The Neumann gap of a polyomino of 17 squares

A · · B ·
C D E F ·
G H · · ·
I J K L ·
M N O P Q

With ∂ψ/∂n = 0 on the boundary of these 17 unit squares, the continuum −∇² has λ₁ = 0. Bound λ₂. Where is its eigenfunction steepest?

Bounds are rounded outwards (lower ones down, upper ones up). Widths come from the printed bounds.

Let m be the mean of ψ on a square. Over adjacent pairs, Σ(m − m′)² ≤ ∫|∇ψ|², and the variance within the squares is at most ∫|∇ψ|²/π². Adding the variances between and within them gives 1/λ₂ ≤ 1/a + 1/π², where a is the gap of the squares' graph Laplacian.

Dropping CG, GI, MN, NO and OP leaves a tree. Join every pair of squares by its path. By Cauchy–Schwarz, 17/a is at most the largest total length of the paths through one link.

link | smaller side | sizes | each side's summed distances to it | total length
HJ | ABCDEFGH | 8, 9 | 16, 16 | 8×9 + 9×16 + 8×16 = 344
DH | ABCDEF | 6, 11 | 9, 26 | 6×11 + 11×9 + 6×26 = 321
JK | KLOPQ | 5, 12 | 7, 28 | 5×12 + 12×7 + 5×28 = 284
KL | LPQ | 3, 14 | 3, 41 | 3×14 + 14×3 + 3×41 = 207
DE | BEF | 3, 14 | 3, 40 | 3×14 + 14×3 + 3×40 = 204
LP | PQ | 2, 15 | 1, 55 | 2×15 + 15×1 + 2×55 = 155
EF | BF | 2, 15 | 1, 54 | 2×15 + 15×1 + 2×54 = 153
CD | AC | 2, 15 | 1, 43 | 2×15 + 15×1 + 2×43 = 131
IJ | IM | 2, 15 | 1, 37 | 2×15 + 15×1 + 2×37 = 119
PQ | Q | 1, 16 | 0, 70 | 16 + 70 = 86
BF | B | 1, 16 | 0, 69 | 16 + 69 = 85
AC | A | 1, 16 | 0, 58 | 16 + 58 = 74
IM | M | 1, 16 | 0, 52 | 16 + 52 = 68
KO | O | 1, 16 | 0, 46 | 16 + 46 = 62
GH | G | 1, 16 | 0, 40 | 16 + 40 = 56
JN | N | 1, 16 | 0, 39 | 16 + 39 = 55

So a ≥ 17/344 and λ₂ ≥ 0.0491. The full Laplacian has the diagonal (1, 1, 3, 3, 2, 2, 3, 3, 3, 4, 3, 2, 2, 3, 3, 3, 1). With 0.128 taken off it, the pivots are 0.872, 0.872, 1.73, 2.29, 1.44, 0.029, 1.02, −10.9, 2.79, 3.78, 2.61, 1.49, 1.49, 1.80, 1.65, 1.16, 0.0087. Only H's is negative, so a > 0.128 and λ₂ ≥ 0.126. From above, try a bilinear ψ with these corner values:

  7   7   ·  21  21   ·
  6   7  11  18  20   ·
  3   4   8  17  19   ·
  0  −1  −4 −11 −12   ·
 −4  −5  −8 −11 −13 −15
 −5  −6  −9 −12 −14 −15

Summed from A to Q, ∫|∇ψ|² = (4 + 34 + 60 + 150 + 412 + 30 + 100 + 484 + 102 + 150 + 190 + 16 + 12 + 60 + 60 + 30 + 16)/6 = 955/3, ∫ψ² = (1642 + 14416 + 930 + 2100 + 6766 + 12336 + 130 + 340 + 276 + 804 + 2692 + 4978 + 906 + 1794 + 3630 + 5640 + 7318)/36 = 33349/18 and ∫ψ = −3/2. Without its mean, ψ gives λ₂ ≤ 0.172. On triangles of diameter h, Crouzeix–Raviart elements with Liu's correction, and conforming linear ones, give these lower and upper bounds:

h | edges | lower | upper | width/upper | time
1 | 115 | 0.140 | 0.173 | 19% | 10 ms
1/2 | 434 | 0.148 | 0.161 | 8.1% | 20 ms
1/4 | 1684 | 0.1516 | 0.1566 | 3.2% | 50 ms
1/8 | 6632 | 0.1530 | 0.1550 | 1.3% | 0.3 s (also bounding λ₃ to λ₆)

As the last mesh also gives λ₃ ≥ 0.356, the level is simple. An accurate trial state spends these percentages of its kinetic energy in each square, uncertified:

<1  ·  ·  2  ·
 3 12 20  4  ·
 6 20  ·  ·  ·
 4 10  8  1  ·
 1  3  3  2  1

D, E and H take 52% of it, on 18% of the area.